Two-dimensional H⁻ in a cavity of radius 2, odd under reflection: a lower bound from the local energy, built term by term

Electrons 1 and 2 move in the xy plane around a fixed nucleus of charge 1. Their distances from it are a and b, and from each other u, and ∇ acts on the coordinates of both. A hard wall confines them to a ≤ 2 and b ≤ 2. E is the lowest level with orbital angular momentum 0 whose spatial wave function is odd under y → −y. In atomic units
  H = −∇²/2 + V, with V = −1/a − 1/b + 1/u.
A large variational calculation gives E ≈ 2.29466 (computed). The task is to prove a lower bound without a basis set.

Use Hylleraas's coordinates s = a + b, t = a − b and u. Let p = ab, and let c = (a² + b² − u²)/(2ab) be the cosine of the angle at the nucleus. So V = 1/u − s/p, and the configurations are |t| ≤ u ≤ s, with a ≤ 2 and b ≤ 2. The Cartesian coordinates x₁, y₁, x₂, y₂ are measured from the nucleus. The lowest state is unique and has no nodes beyond those that its symmetry forces, so it is χ times a function of s, t and u that is even in t, where χ = x₁y₂ − y₁x₂. As ∇²χ = 0, ∇²(χf) = χΔf, where Δf = ∇²f + 2∇χ·∇f/χ. Then
  |∇s|² = 2, |∇t|² = 2, |∇u|² = 2, ∇s·∇t = 0, ∇s·∇u = s(1 − c)/u, ∇t·∇u = t(1 + c)/u, Δs = 3s/p, Δt = −3t/p, Δu = 6/u.

The local energy of φ = χ exp(−S) is
  W = Hφ/φ = V + ΔS/2 − |∇S|²/2.
For any state ψ of this form, integration by parts gives ⟨ψ|H − W|ψ⟩ = ∫|∇ψ − ψ∇φ/φ|²/2 ≥ 0, so E ≥ inf W (Barta's inequality). Here S must be finite inside the region. It may have cusps, but no kink across a surface, which would add a delta function to W. W is concave in the coefficients of S, so optimizing them is a convex problem with one constraint for each configuration, and only a few constraints are active. Adding a multiple of f to S changes W at the rate Δf/2 − ∇S·∇f. It can raise the best bound by at most its coefficient times the sum of these rates, weighted by the active constraints' Lagrange multipliers. Limits are for ε → 0⁺. Where W diverges, the constraint is that its leading coefficient is not negative, and the rates are those of that coefficient. The rates use the printed coefficients. Multipliers and optimized values are only computed. The multipliers add up to 1, apart from those where W diverges, and negligible ones are left out. “Proved” means that W ≥ the bound, with its denominators cleared, was verified rigorously for all configurations by Bernstein subdivision. Proved bounds are rounded down, and the gaps and their percentages come from the bounds and E as printed.

Start with S = αs + βu + γ(ln(4 − a²) + ln(4 − b²)), for which
  W = (3β + 1)/u − β² + (3α − 2)s/(2p) − 4γ/(4 − a²) − 2γa²/(4 − a²)² − 4γ/(4 − b²) − 2γb²/(4 − b²)² − (α − γa/(4 − a²) − γb/(4 − b²))² − (γb/(4 − b²) − γa/(4 − a²))² − βs(1 − c)(α − γa/(4 − a²) − γb/(4 − b²))/u − βt(1 + c)(γb/(4 − b²) − γa/(4 − a²))/u.
With γ = −1, β = −0.15 and α = 0.7, E ≥ 1.99 is proved, which leaves a gap of 0.30 to the computed E.
At the optimum, the active constraints are:
  (1) s = 2.16, t = 0, u = 1.58 (94° apart as seen from the nucleus): multiplier 1
  (2) s = 2, t = 2 − ε, u = 2 (electron 2 at the nucleus, electron 1 at the wall, in line on opposite sides of the nucleus): ε²W → −2γ² − 2γ, multiplier 0.64
Constraint (1) lies on t = 0, where
  W = −β²(s² − u²)/s² + 2(3α − 2)/s + (3β + 1)/u − 32γ/(16 − s²) − 16γs²/(16 − s²)² − (α + βu/s − 4γs/(16 − s²))².

Each new term comes from a scan of simple ones, with constants sized from the variational wave function. Every candidate in turn is added, with all the coefficients roughly optimized, and one is picked by how much of the gap it closes, with a penalty for a long Δf. The other candidates shown are sampled afterwards, favouring those that gain, but leaving out any that beat it or nearly tie. Pairs of the candidates shown are tried too, though some may be skipped. A pair is kept only if it looks clearly better than those tried that include the term picked and have no tiny coefficient. The search also tries dropping a term that it added earlier, or changing any constant in it. These tries are reported only when they are adopted.

Round 1. About 110 candidates are tried for a term δf, including these:
  f = u³/s², Δf = 6u(3 + 2c)/s² + 12u³/s⁴ − 6u³/(s²p).
  f = a³ + b³, Δf = 15s.
  f = ln(2 + s − u), Δf = −6/(u(2 + s − u)) + 3s/(p(2 + s − u)) − 4/(2 + s − u)² + 2s(1 − c)/(u(2 + s − u)²).
  f = ln(10 + s²), Δf = 4/(10 + s²) + 6s²/(p(10 + s²)) − 8s²/(10 + s²)².
  f = ln(2 + s²), Δf = 4/(2 + s²) + 6s²/(p(2 + s²)) − 8s²/(2 + s²)².
  f = ln(5 + u), Δf = 6/(u(5 + u)) − 2/(5 + u)².
  f = u/(5 + s)², Δf = 6/(u(5 + s)²) − 4s(1 − c)/(u(5 + s)³) − 6su/(p(5 + s)³) + 12u/(5 + s)⁴.
The rates are left out, because not all their weighted sums are reliable.
With all the coefficients optimized again:
  f | best δ | bound
  u³/s² | 0.013 | 2.018
  a³ + b³ | 0.032 | 2.205
  ln(2 + s − u) | −0.16 | 2.018
  ln(10 + s²) | 0.28 | 2.020
  ln(2 + s²) | −0.82 | 2.098
  ln(5 + u) | −2.6 | 2.059
  u/(5 + s)² | −9.1 | 2.045
Keep a³ + b³, so that S = αs + βu + γ(ln(4 − a²) + ln(4 − b²)) + δ(a³ + b³).
With δ = 0.032, γ = −0.996, β = −0.15 and α = 0.672, E ≥ 2.202 is proved, which leaves a gap of 0.093.
At the optimum, the active constraints are:
  (1) s = 2.33, t = 0, u = 1.62 (88° apart as seen from the nucleus): multiplier 0.82
  (2) s = 1.6, t = 1.24, u = 1.24 (in line on the same side of the nucleus): multiplier 0.14
  (3) s = 3.63, t = 0, u = 1.07 (34° apart as seen from the nucleus): multiplier 0.04

Round 2. About 110 candidates are tried for a term ηf, including these:
  f = ln(2 + u), Δf = 6/(u(2 + u)) − 2/(2 + u)².
  f = ln(5 + s), Δf = 3s/(p(5 + s)) − 2/(5 + s)².
  f = ln(2 + s²).
  f = t²/(0.5 + u), Δf = 4/(0.5 + u) − 6t²/(p(0.5 + u)) − 2t²(5 + 2c)/(u(0.5 + u)²) + 4t²/(0.5 + u)³.
  f = u²/(2 + s)², Δf = 16/(2 + s)² − 8s(1 − c)/(2 + s)³ − 6su²/(p(2 + s)³) + 12u²/(2 + s)⁴.
  f = u²/(5 + s)², Δf = 16/(5 + s)² − 8s(1 − c)/(5 + s)³ − 6su²/(p(5 + s)³) + 12u²/(5 + s)⁴.
  f = t²u², Δf = 8t²(3 + c) + 4u² − 6t²u²/p.
With all the coefficients optimized again:
  f | rates at (1), (2), (3) | weighted sum | best η | bound
  ln(2 + u) | −0.13, 0.27, −0.27 | −0.080 | −0.58 | 2.240
  ln(5 + s) | −0.0973, 0.937, −1.23 | 0.0022 | no gain (meaning under about 1% of what is left to gain)
  ln(2 + s²) | −0.486, 4.39, −5.11 | 0.012 | no gain
  t²/(0.5 + u) | 0.94, −13, 1.3 | −1.0 | −0.0032 | 2.208
  u²/(2 + s)² | 0.046, 0.020, 0.16 | 0.047 | 0.074 | 2.208
  u²/(5 + s)² | 0.016, 0.051, 0.047 | 0.022 | 0.57 | 2.213
  t²u² | 5.2, −9.4, 2.3 | 3.0 | 0.00038 | 2.206
Keep ln(2 + u), so that S = αs + βu + γ(ln(4 − a²) + ln(4 − b²)) + δ(a³ + b³) + η ln(2 + u).
With η = −0.6, δ = 0.031, γ = −0.995, β = 0.009 and α = 0.681, E ≥ 2.239 is proved, which leaves a gap of 0.056.
At the optimum, the active constraints are:
  (1) s = 2.42, t = 0, u = 2.02 (113° apart as seen from the nucleus): multiplier 0.69
  (2) s = 1.57, t = 0.96, u = 0.96 (in line on the same side of the nucleus): multiplier 0.28
  (3) s = 3.66, t = 0, u = 0.56 (18° apart as seen from the nucleus): multiplier 0.03

Round 3. About 110 candidates are tried for a term ζf, including these:
  f = s²t², Δf = 4s² + 4t².
  f = ln(1 + a²) + ln(1 + b²), Δf = 8/(1 + a²) − 4a²/(1 + a²)² + 8/(1 + b²) − 4b²/(1 + b²)².
  f = u²/(0.5 + s)², Δf = 16/(0.5 + s)² − 8s(1 − c)/(0.5 + s)³ − 6su²/(p(0.5 + s)³) + 12u²/(0.5 + s)⁴.
  f = ln(0.5 + a²) + ln(0.5 + b²), Δf = 8/(0.5 + a²) − 4a²/(0.5 + a²)² + 8/(0.5 + b²) − 4b²/(0.5 + b²)².
With all the coefficients optimized again:
  f | rates at (1), (2), (3) | weighted sum | best ζ | bound
  s²t² | 12, −4.2, 27 | 7.9 | 0.0025 | 2.253
  ln(1 + a²) + ln(1 + b²) | −0.96, 2.3, −9.9 | −0.32 | −0.057 | 2.247
  u²/(0.5 + s)² | −0.26, 1.2, 0.46 | 0.17 | 0.0078 | 2.241
  ln(0.5 + a²) + ln(0.5 + b²) | −1.5, 4.3, −11 | −0.16 | −0.059 | 2.245
Keep s²t², so that S = αs + βu + γ(ln(4 − a²) + ln(4 − b²)) + δ(a³ + b³) + η ln(2 + u) + ζs²t².
With ζ = 0.0025, η = −0.6, δ = 0.029, γ = −0.998, β = 0.009 and α = 0.694, E ≥ 2.251 is proved, which leaves a gap of 0.044.
At the optimum, the active constraints are:
  (1) s = 2.41, t = 0.28, u = 2.15 (126° apart as seen from the nucleus): multiplier 0.555
  (2) s = 1.85, t = 1.02, u = 1.02 (in line on the same side of the nucleus): multiplier 0.44
  (3) s = 3.84, t = 0, u = 0.32 (10° apart as seen from the nucleus): multiplier 0.005

Round 4. About 100 candidates are tried for a term κf, including these:
  f = a²/(3 + a) + b²/(3 + b), Δf = 8/(3 + a) − 7a/(3 + a)² + 2a²/(3 + a)³ + 8/(3 + b) − 7b/(3 + b)² + 2b²/(3 + b)³.
  f = u³/(5 + s)², Δf = 30u/(5 + s)² − 12su(1 − c)/(5 + s)³ − 6su³/(p(5 + s)³) + 12u³/(5 + s)⁴.
  f = t⁴/(2 + s)⁴, Δf = 24t²/(2 + s)⁴ − 12t⁴/(p(2 + s)⁴) − 12st⁴/(p(2 + s)⁵) + 40t⁴/(2 + s)⁶.
  f = ln(1 + t²), Δf = 4/(1 + t²) − 6t²/(p(1 + t²)) − 8t²/(1 + t²)².
  f = t²u/s², Δf = 2t²(3 + 4c)/(s²u) + 4u/s² + 12t²u/s⁴ − 12t²u/(s²p).
  f = t²/u, Δf = −2t²(3 + 2c)/u³ + 4/u − 6t²/(up).
  f = t²/(5 + s), Δf = 4/(5 + s) − 6t²/(p(5 + s)) − 3st²/(p(5 + s)²) + 4t²/(5 + s)³.
With all the coefficients optimized again:
  f | rates at (1), (2), (3) | weighted sum | best κ | bound
  a²/(3 + a) + b²/(3 + b) | −0.20, 0.28, −15 | −0.063 | −0.097 | 2.256
  u³/(5 + s)² | −0.22, 0.25, 0.057 | −0.012 | no gain
  t⁴/(2 + s)⁴ | 0.0023, −0.014, 0 | −0.0049 | −0.30 | 2.254
  ln(1 + t²) | 1.1, −3.7, 2 | −1.0 | −0.013 | 2.258
  t²u/s² | 0.58, 0.22, 0.043 | 0.42 | 0.0077 | 2.256
  t²/u | 0.75, −9.2, 6.3 | −3.6 | −0.0078 | 2.270
  t²/(5 + s) | 0.21, −0.82, 0.23 | −0.24 | −0.083 | 2.264
Keep t²/u, so that S = αs + βu + γ(ln(4 − a²) + ln(4 − b²)) + δ(a³ + b³) + η ln(2 + u) + ζs²t² + κt²/u.
With κ = −0.008, ζ = 0.0027, η = −0.65, δ = 0.033, γ = −0.99, β = 0.02 and α = 0.67, E ≥ 2.269 is proved, which leaves a gap of 0.026.
At the optimum, the active constraints are:
  (1) s = 1.91, t = 0, u = 1.45 (99° apart as seen from the nucleus): multiplier 0.66
  (2) s = 2.37, t = 0.88, u = 2.37 (in line on opposite sides of the nucleus): multiplier 0.22
  (3) s = 1.65, t = 0.97, u = 0.97 (in line on the same side of the nucleus): multiplier 0.08
  (4) s = 3.62, t = 0, u = 0.38 (12° apart as seen from the nucleus): multiplier 0.04

Round 5. About 100 candidates are tried for a term νf, including these:
  f = ln(2 + s − u).
  f = t²/(s + u), Δf = 4/(s + u) − 6t²/(p(s + u)) − 2t²(5 + 2c)/(u(s + u)²) − 3st²/(p(s + u)²) + 4st²(1 − c)/(u(s + u)³) + 8t²/(s + u)³.
  f = t²u/s².
  f = a⁴ + b⁴, Δf = 24a² + 24b².
One more from the sample is left out, because its weighted sum of rates is unreliable.
With all the coefficients optimized again:
  f | rates at (1), (2), (3), (4) | weighted sum | best ν | bound
  ln(2 + s − u) | 0.055, 0.84, −0.15, −3.4 | 0.073 | 0.059 | 2.2734
  t²/(s + u) | 0.60, −0.59, −3.3, 0.5 | 0.022 | no gain
  t²u/s² | 0.79, −1.5, −0.18, 0.058 | 0.18 | 0.0031 | 2.2707
  a⁴ + b⁴ | 13, −18, 5.7, −200 | −2.9 | −0.0039 | 2.2758
Keep a⁴ + b⁴, so that S = αs + βu + γ(ln(4 − a²) + ln(4 − b²)) + δ(a³ + b³) + η ln(2 + u) + ζs²t² + κt²/u + ν(a⁴ + b⁴).
With ν = −0.004, κ = −0.012, ζ = 0.003, η = −0.64, δ = 0.0412, γ = −0.999, β = 0.0158 and α = 0.6561, E ≥ 2.2752 is proved, which leaves a gap of 0.019.
At the optimum, the active constraints are:
  (1) s = 2.06, t = 0.64, u = 1.61 (98° apart as seen from the nucleus): multiplier 0.42
  (2) s = 2.13, t = 0, u = 1.23 (71° apart as seen from the nucleus): multiplier 0.3
  (3) s = 2.23, t = 0.8, u = 2.23 (in line on opposite sides of the nucleus): multiplier 0.23
  (4) s = 1.6, t = 1.1, u = 1.1 (in line on the same side of the nucleus): multiplier 0.03
  (5) s = 3.7, t = 0, u = 0.32 (10° apart as seen from the nucleus): multiplier 0.02
  (6) s = ε, t = 0, u = ε (both at the nucleus, in line on opposite sides of the nucleus): εW → 6α + 3β + 3η/2 + 2κ − 3, multiplier 0.027

Round 6. About 90 candidates are tried for a term τf, including these:
  f = ln(0.3 + a) + ln(0.3 + b), Δf = 3/(a(0.3 + a)) − 1/(0.3 + a)² + 3/(b(0.3 + b)) − 1/(0.3 + b)².
  f = t²/(5 + u), Δf = 4/(5 + u) − 6t²/(p(5 + u)) − 2t²(5 + 2c)/(u(5 + u)²) + 4t²/(5 + u)³.
  f = s², Δf = 4 + 6s²/p.
  f = u(s² + t²), Δf = 2(3s² + 3t² + 20u²)/u.
  f = t⁴/(5 + s)³, Δf = 24t²/(5 + s)³ − 12t⁴/(p(5 + s)³) − 9st⁴/(p(5 + s)⁴) + 24t⁴/(5 + s)⁵.
  f = su², Δf = 4s(5 − c) + 3su²/p.
  f = u²/(5 + s)³, Δf = 16/(5 + s)³ − 12s(1 − c)/(5 + s)⁴ − 9su²/(p(5 + s)⁴) + 24u²/(5 + s)⁵.
With all the coefficients optimized again:
  f | rates at (1), (2), (3), (4), (5), (6) | weighted sum | best τ | bound
  ln(0.3 + a) + ln(0.3 + b) | −0.11, −0.55, −0.40, 6.8, −6.3, 20 | 0.31 | 0.0019 | 2.2761
  t²/(5 + u) | −0.074, 0.32, −0.29, −1.9, 0.38, 0 | −0.051 | −0.048 | 2.2774
  s² | 3.0, 2.0, 0.020, 15, −95, 0 | 0.41 | 0.0017 | 2.2760
  u(s² + t²) | 9.1, 15, −8.4, 16, 90, 0 | 8.7 | 0.00092 | 2.2800
  t⁴/(5 + s)³ | 0.0083, 0, 0.0063, −0.065, 0, 0 | 0.0030 | no gain
  su² | 7.3, 13, −11, 15, 27, 0 | 5.4 | 0.0010 | 2.2793
  u²/(5 + s)³ | −0.0019, 0.010, −0.025, 0.014, 0.012, 0 | −0.0029 | −1.9 | 2.2781
Keep u(s² + t²), so that S = αs + βu + γ(ln(4 − a²) + ln(4 − b²)) + δ(a³ + b³) + η ln(2 + u) + ζs²t² + κt²/u + ν(a⁴ + b⁴) + τu(s² + t²).
With τ = 0.0009, ν = −0.003, κ = −0.012, ζ = 0.0022, η = −0.6, δ = 0.0396, γ = −0.9988, β = 0.003 and α = 0.6525, E ≥ 2.2795 is proved, which leaves a gap of 0.015.

In all, S = 0.6525s + 0.003u − 0.9988(ln(4 − a²) + ln(4 − b²)) + 0.0396(a³ + b³) − 0.6 ln(2 + u) + 0.0022s²t² − 0.012t²/u − 0.003(a⁴ + b⁴) + 0.0009u(s² + t²)
gives E ≥ 2.2795. The gap is 5.0% of the first one. Optimized, all the terms give 2.2800, and leaving out one that was added earlier would give:
  without a³ + b³: 2.238
  without ln(2 + u): 2.253
  without s²t²: 2.262
  without t²/u: 2.261
  without a⁴ + b⁴: 2.2748